Density-matrix conditions for a 10-site piece of the triangular lattice in the Hubbard model

The sites, with one orbital each, lie on a triangular grid:

   1   2   3   4   5
 6   7       8       9  10

The 12 nearest-neighbour bonds are 1–2–3–4–5, 6–7, 9–10, 1–6, 1–7, 2–7, 3–8, 4–8 and 5–9. The Hamiltonian is H = −t Σ hᵢⱼ + Σ εᵢnᵢ + U Σ nᵢ↑nᵢ↓, where hᵢⱼ = Σσ (c†ᵢσ cⱼσ + h.c.) hops along a bond. Here t = 1 and U = 4, so energies are in units of t. The site energy εᵢ is 2 on site 9, and 0 elsewhere.

We bound E₀, the lowest energy of this finite lattice model with eight electrons and any spin, by minimizing ⟨H⟩ under conditions that every two-electron density matrix obeys. The dual solutions are verified in interval arithmetic.

Bounds are rounded outwards (lower ones down, upper ones up). Gaps, gains and their percentages come from the printed numbers.

The one-electron levels are −2.726, −2.156, −0.833, −0.293, 0, 1 (twice), 1.308, 1.914 and 2.787, so eight free electrons close a shell below a gap of 0.293. The best determinant found, which breaks spin symmetry with |n↑ − n↓| up to 0.87, gives E₀ ≤ −6.357 and a Lanczos vector of spin 0 over 44,100 determinants gives E₀ ≤ −7.533, a correlation energy of 1.176.

Averaged over spin rotations and the symmetry (1↔7), the one- and two-electron density matrices have 1883 distinct entries, which fix ⟨H⟩ and are tied by ⟨Σnᵢ⟩ = 8 and ⟨c†c(Σnᵢ − 8)⟩ = 0. Condition D asks for ⟨A†A⟩ ≥ 0 for every combination A of products cc, which gives blocks of 55 singlet and 45 triplet pairs. Alone, it lets all 28 electron pairs take the ground state of two electrons with the one-body terms divided by 7. That energy is at least −0.7061 for a singlet and −0.6975 for a triplet, so E₀ ≥ 28×(−0.7061) = −19.7708. This puts 5.89 electrons in one orbital.

Q does the same for c†c†, and G for c†c less a constant, with 100 charge and 100 spin operators. T1 and T2 ask for ⟨A†A + AA†⟩ ≥ 0 with A made of ccc or of c†cc, in which three-electron terms cancel. Here their terms lie on at most two sites or on one of the 13 connected triples. Symmetry splits the blocks further.

conditions | largest block | seconds | E₀ ≥ | gap/correlation energy
DQ | 46 | 3.3 | −9.746 | 188%
DG | 82 | 4.8 | −8.185 | 55%
DQG | 82 | 5.4 | −8.063 | 45%
DQG + T1 | 93 | 6.8 | −7.923 | 33%
DQG + T2 terms within a bond | 82 | 6.2 | −8.053 | 44%
DQG + T2 terms on any two sites | 228 | 8.5 | −7.900 | 31%
DQG + T1 + T2 | 288 | 15 | −7.735 | 17%

The optima found violate the missing conditions by these lowest eigenvalues, for A with a unit vector of coefficients over distinct products of spin orbitals.

optimum | Q (singlet, triplet) | G (charge, spin) | T1 (spin ½, 3/2) | T2 (spin ½, 3/2)
D | −2.9, −2.9 | −10, −18 | −2.6, −1.8 | −11, −12
DQ | imposed | −0.34, −0.39 | −0.084, −0.044 | −0.41, −0.42
DG | −0.093, −0.0045 | imposed | −0.047, −0.021 | −0.062, −0.032
DQG | imposed | imposed | −0.023, −0.013 | −0.036, −0.031
DQG + T1 | imposed | imposed | imposed | −0.023, −0.027

A most violated T2 operator at the DQG optimum has 3%, 69% and 28% of its weight on one, two and three sites. Of the 0.328 that T1 and T2 gain together, T1 alone brings 43% and T2 within bonds 3%. Taking one block out of DQG lowers its unrounded bound by 0.483 for D's singlets, 0.392 for G's spin block, 0.122 for Q's singlets, 0.048 for G's charge block and 0.018 for D's triplets, and by under 0.001 for Q's triplets. Some of the uncertified optimal moments compare with the symmetry-averaged trial state's as follows.

moment | DQ | DQG | all five | trial state
⟨n₁⟩ | 0.711 | 0.703 | 0.695 | 0.676
⟨n₂⟩ | 0.884 | 0.877 | 0.887 | 0.892
⟨n₃⟩ | 0.836 | 0.848 | 0.864 | 0.880
⟨n₄⟩ | 0.825 | 0.842 | 0.850 | 0.855
⟨n₅⟩ | 0.897 | 0.930 | 0.943 | 0.955
⟨n₁↑n₁↓⟩ | 0.007 | 0.041 | 0.048 | 0.052
⟨n₂↑n₂↓⟩ | 0.026 | 0.059 | 0.080 | 0.092
⟨n₃↑n₃↓⟩ | 0.025 | 0.060 | 0.079 | 0.091
⟨n₄↑n₄↓⟩ | 0.023 | 0.059 | 0.078 | 0.089
⟨n₅↑n₅↓⟩ | 0.035 | 0.079 | 0.096 | 0.113
⟨h₁₂⟩ | 0.737 | 0.758 | 0.760 | 0.756
⟨h₁₆⟩ | 0.925 | 0.883 | 0.893 | 0.911
⟨h₁₇⟩ | 1.238 | 1.179 | 1.179 | 1.238
⟨h₂₃⟩ | 0.946 | 0.857 | 0.938 | 0.935
⟨h₃₄⟩ | 0.761 | 0.766 | 0.717 | 0.626
⟨S₁·S₂⟩ | −0.205 | −0.126 | −0.110 | −0.092
⟨S₁·S₆⟩ | −0.318 | −0.172 | −0.153 | −0.141
⟨S₁·S₇⟩ | −0.536 | −0.242 | −0.226 | −0.233
⟨S₂·S₃⟩ | −0.372 | −0.190 | −0.214 | −0.216
natural occupation 3 | 1.890 | 1.737 | 1.755 | 1.780
natural occupation 4 | 1.473 | 1.249 | 1.339 | 1.437
natural occupation 5 | 0.365 | 0.646 | 0.605 | 0.558
natural occupation 6 | 0.109 | 0.177 | 0.169 | 0.157

As the electron number N varies, the first three rungs give these lower bounds.

N | best determinant | trial spin | E₀ ≤ | DQ | DG | DQG | last gap/correlation energy
4 | −7.689 | 0 | −8.352 | −8.828 | −8.379 | −8.369 | 2.6%
5 | −8.218 | 1/2 | −8.950 | −9.726 | −9.046 | −9.014 | 8.7%
6 | −8.262 | 0 | −9.147 | −10.263 | −9.346 | −9.283 | 15%
7 | −7.689 | 1/2 | −8.655 | −10.272 | −9.048 | −8.971 | 33%
8 | −6.357 | 0 | −7.533 | −9.746 | −8.185 | −8.063 | 45%
9 | −4.607 | 1/2 | −5.882 | −8.572 | −6.734 | −6.601 | 56%
10 | −2.867 | 0 | −3.920 | −6.626 | −4.744 | −4.552 | 60%